Is there a gap in a chain of 4 species with biased exchange?

Each site of an infinite chain has the states |0⟩, |1⟩, |2⟩, |3⟩, and H = Σhᵢ, where hᵢ acts on 2 consecutive sites as P₁ + P₂ + 2P₃ + 3P₄ + P₅ + 2P₆ + (1/4)P₇, with orthogonal projectors on
P₁: |01⟩ − 2|10⟩
P₂: |02⟩ − 3|20⟩
P₃: |03⟩ − 2|30⟩
P₄: |12⟩ − 3|21⟩
P₅: |13⟩ − 2|31⟩
P₆: |23⟩ − 4|32⟩
P₇: the span of |11⟩, |22⟩, |33⟩
Bound Δ, the infimum of the positive spectrum over all finite defects and domain walls between zero-energy states.

All bounds are rounded outwards (lower ones down, upper ones up). The percentage width comes from the printed bounds, as does the percentage after “at least”, which is rounded down.

The moves conserve the counts N(1), N(2) and N(3). Up to period 3, the repeating pattern on which no term acts is 0.

Upper bounds. H maps a finite defect in such patterns only to other shapes and positions of it, and any positive level among these is at least Δ (z is the Bloch phase per step, tried at ±1). A search of hundreds of defects for low levels gave these examples:
- …000 2 000… only hops, in steps of 1. On it 10H = 10 − 3z − 3z⁻¹. At z = 1 this is 2/5.
- …000 1 000… only hops, in steps of 1. On it 5H = 5 − 2z − 2z⁻¹. At z = 1 this is 1/5.

On 3 sites, h₁+h₂ splits the strings on which it acts into connected classes. Those with the lowest nonzero levels are:
001 010 100: [[1,−2,0], [−2,5,−2], [0,−2,4]]/5, eigenvalues 0, 3/5, 7/5
011 101 110 (and 2 more with this spectrum): [[9,−8,0], [−8,20,−8], [0,−8,21]]/20, characteristic polynomial 400x³ − 1000x² + 661x − 93, eigenvalues 0.192, 0.804, 1.50
022 202 220: [[7,−6,0], [−6,20,−6], [0,−6,23]]/20, characteristic polynomial 400x³ − 1000x² + 689x − 107, eigenvalues 0.219, 0.863, 1.42
033 303 330: [[13,−16,0], [−16,40,−16], [0,−16,37]]/20, characteristic polynomial 400x³ − 1800x² + 1969x − 322, eigenvalues 0.198, 1.41, 2.90
111 (and 2 more with this spectrum): 1/2
112 121 211 (and 1 more with this spectrum): [[11,−18,0], [−18,60,−18], [0,−18,59]]/20, characteristic polynomial 400x³ − 2600x² + 4201x − 813, eigenvalues 0.223, 2.27, 4.00
223 232 322 (and 1 more with this spectrum): [[25,−32,0], [−32,136,−32], [0,−32,145]]/68, characteristic polynomial 4624x³ − 20808x² + 24697x − 4690, eigenvalues 0.233, 1.68, 2.59

A short certificate, checked exactly, is M = {h₁,h₂} + ΣᵢΣ_P aᵢ(P) g(P) Pᵢ ≥ 0, where h = Σg(P) P:
projector | g | a₁, a₂ | g − Σa
P₁, P₂ | 1 | 0.6, 0.35 | 0.05
P₃ | 2 | 1.2, 0.75 | 0.05
P₄ | 3 | 1.6, 1.35 | 0.05
P₅ | 1 | 0.5, 0.45 | 0.05
P₆ | 2 | 0.7, 1.25 | 0.05
P₇ | 1/4 | 0.1, 0.1 | 0.05
The anticommutators have total weight 1 at distance 1, as in H², and farther terms commute and have products ≥ 0. So the translates of M add up to at most H² − 0.05H, and Δ ≥ 0.05.

Lower bounds. Let εₘ be the least nonzero level of m consecutive terms with open ends. Terms more than 1 apart commute, so their products are ≥ 0, and ‖h‖ ≤ 3. Squaring the block and adding its translates, as Knabe did, then gives Δ ≥ (mεₘ − 3)/(m − 1), which no length below makes positive. More flexibly, a semidefinite program makes Σᵢⱼhᵢhⱼ/(m − |i − j|) − γΣhᵢ/m + Y⊗1 − 1⊗Y ≥ 0 on the block, where Y acts on the excited states of m − 1 terms, within each class of strings that they connect. Over all translates Y cancels and only distant products are missing, so H² ≥ γH and Δ ≥ γ.
m | largest matrix | εₘ ≥ | in the class of | unknowns in Y | γ | seconds
2 | 6 | 0.1923 | 011 | 9 | 0.103 | 0.05
3 | 24 | 0.1529 | 0113 | 126 | 0.146 | 0.1
4 | 60 | 0.1400 | 00113 | 1413 | 0.199999 | 1
5 | 180 | 0.1352 | 000113 | – | not run | 0.3

What mattered at m = 4. Each version of that inequality is limited by a worst block state (uncertified), whose products at distance 0, 1, … add up to about the best γ, in units of its energy. With Y = 0 it has 6, 22, 62, 10% of its energy on successive terms, whereas Y forces equal shares.
version | % of its energy in the leading parts of h | products by distance | γ
Y = 0 | P₇: 76, P₁: 18, P₅: 5, P₃: 1 | 0.4386, −0.3804, 0.0007, ≈0 | 0.0588
no products beyond distance 1 | P₁: 100 | 1.000, −0.800 | 0.199999
full | P₁: 100 | 1.000, −0.800, ≈0, ≈0 | 0.199999

So 0.199999 ≤ Δ ≤ 1/5, a width of under 0.001% of the upper bound. The level ε₅ ≤ 0.1353, with 1, 4, 16, 69, 10% of its energy on successive terms, lies at least 32% below Δ: the ends put it inside the bulk gap.